Lower bounds from smaller clusters, for d K⁺ d̄ K⁻

Four point charges move in continuous three-dimensional space, with H = Σ pᵢ²/2mᵢ + Σᵢ<ⱼ qᵢqⱼ/rᵢⱼ and ħ = 1. Particles 1 to 4 are d, d̄, K⁺, K⁻, with charges +1, −1, +1, −1 and masses 17.75, 17.75, 4.672, 4.672 in muon masses, so that energies are in muonic hartree. Only Coulomb forces act, and nothing decays. E is the bottom of the spectrum, at zero total momentum. Labels such as 12 name groups of particles. Bound E by splitting H.

Bounds are rounded outwards (lower ones down, upper ones up), with the hydrogen molecules' inverse masses and each ν in the sums over pairs rounded down. Gaps, and percentages of them, come from the printed numbers.

If H is split into pieces, E is at least the sum of their ground energies. An attraction −g/r with kinetic energy νk²/2, where the momentum k is conjugate to the separation, has the ground energy −g²/(2ν). An isolated pair has ν = 1/mᵢ + 1/mⱼ:
attracting pairs | g | ν | energy alone
12 | 1 | 1/17.75 + 1/17.75 | −4.438
14, 23 | 1 | 1/17.75 + 1/4.672 | −1.849
34 | 1 | 1/4.672 + 1/4.672 | −1.168

Drop the repulsions (13, 24) and divide each particle's kinetic energy equally among its attractions. Rounded down, the pairs get ν₁₂ = 0.05633; ν₁₄ = ν₂₃ = 0.1351; ν₃₄ = 0.2140, so E ≥ −½[1/0.05633 + 2 × 1/0.1351 + 1/0.2140] ≥ −18.615. Better, particle 1 gives all to 12; 2 gives all to 12; 3 gives 0.67 to 23 and 0.33 to 34; 4 gives 0.67 to 14 and 0.33 to 34. Then ν₁₂ = 0.1126; ν₁₄ = ν₂₃ = 0.1434; ν₃₄ = 0.1412, and E ≥ −½[1/0.1126 + 2 × 1/0.1434 + 1/0.1412] ≥ −14.956.

At zero total momentum p₁ can be eliminated, and any combination Σcₙpₙ with cⱼ − cᵢ = 1 (and c₁ = 0) is conjugate to the separation of i and j. A semidefinite program picks
k₁₂ = p₂ + 0.605p₃ + 0.395p₄, ν₁₂ = 0.1066
k₁₄ = 0.12p₂ + 0.301p₃ + p₄, ν₁₄ = 0.1936
k₂₃ = −0.12p₂ + 0.88p₃ + 0.181p₄, ν₂₃ = 0.1936
k₃₄ = −0.043p₂ − 0.522p₃ + 0.478p₄, ν₃₄ = 0.234
To three decimals, Σνk² is 0.113p₂² + 0.27p₃² + 0.27p₄² + 0.113p₂·p₃ + 0.113p₂·p₄ + 0.112p₃·p₄, and twice the kinetic energy is 0.113p₂² + 0.27p₃² + 0.27p₄² + 0.113p₂·p₃ + 0.113p₂·p₄ + 0.113p₃·p₄. Unrounded, the latter minus the former is positive semidefinite. So E ≥ −½[1/0.1066 + 2 × 1/0.1936 + 1/0.234] ≥ −11.993.

A triple can also keep part of a repulsion. Each takes a positive part of the kinetic form, which fixes its three ν (rounded here, with their shares of the isolated values; the rest of each is spent in triples that lack that pair). Its energy is at least inf (hφ)/φ for its Hamiltonian h and any φ > 0 (Barta). Here log φ is a polynomial of 255 terms in compactified distances, and Bernstein expansions verify the infimum. With optimized shares:
124 (and likewise 123): potential −0.5/r₁₂ − 0.79/r₁₄ + 0.76/r₂₄, with ν₁₂ = 0.05624 (50%), ν₁₄ = 0.13871 (51%), ν₂₄ = 0.05135 (19%). Its pair 14 alone would have −2.250, and the triple is above −2.2690.
234 (and likewise 134): potential −0.21/r₂₃ − 0.5/r₃₄ + 0.24/r₂₄, with ν₂₃ = 0.09193 (34%), ν₃₄ = 0.20389 (48%), ν₂₄ = 0.02671 (9.9%). Its pair 34 alone would have −0.6131, and the triple is above −0.6177.
So E ≥ −2 × 2.2690 − 2 × 0.6177 ≥ −5.774.

Alternatively, keep all six forces. At each distance R of its nuclei, a hydrogen molecule's electrons lie above the clamped curve W(R), which includes 1/R and is bounded below separately. Let −ε(s) be the resulting lower bound on the nuclear motion sk²/2 + W, so that ε(0) = 1.1746. Let 2 and 4 play the molecule's electrons, with an inverse mass of at least a = 0.05633, and keep only the relative motion of 1 and 3, whose inverse masses, rounded down, add up to ν = 0.27033. Scaling gives s = ν/a ≥ 4.7, and E ≥ −ε/a = −1.0118/0.05633 ≥ −17.963. Better, give a share θ of the whole potential to this molecule, with a = 0.05633, and the rest to a second, of opposite charges, in which 1 and 3 play the electrons, with inverse mass b = 0.05633. What is left lets the nuclei vibrate with s = (0.27033 − 2b)/a ≥ 2.7 and (0.27033 − 2a)/b ≥ 2.7. So E ≥ −1.0118θ²/a − 1.0118(1 − θ)²/b, whose maximum, near θ = 0.500, is at least −8.982. The value ε = 1.0118 isn't set by the well, but is all that is proved about W beyond R = 170.

From above, the separately calculated fragments 12 + 34 give E ≤ −5.605, which 200 correlated Gaussians don't improve. Relative to that energy:
pieces | E ≥ | gap | seconds
pairs, equal shares | −18.615 | 232% | –
pairs, tuned shares | −14.956 | 167% | –
pairs, mixed momenta | −11.993 | 114% | 0.05
triples | −5.774 | 3.0% | 56
one hydrogen molecule | −17.963 | 220% | –
two hydrogen molecules | −8.982 | 60% | –
Thus −5.774 ≤ E ≤ −5.605, from the row for triples. Triples close 97% of the gap that pairs leave.

The rest is uncertified. The triples' own trial energies add up to −5.726, so up to about 28% of their gap comes from bounding them, and the rest from the splitting. With the repulsions dropped, the best triples would give about −11.7. The last column is the loss, relative to |E|, of the best splitting without that triple and its copies.
triple | loss without it
124 (×2) | 48%
234 (×2) | 10%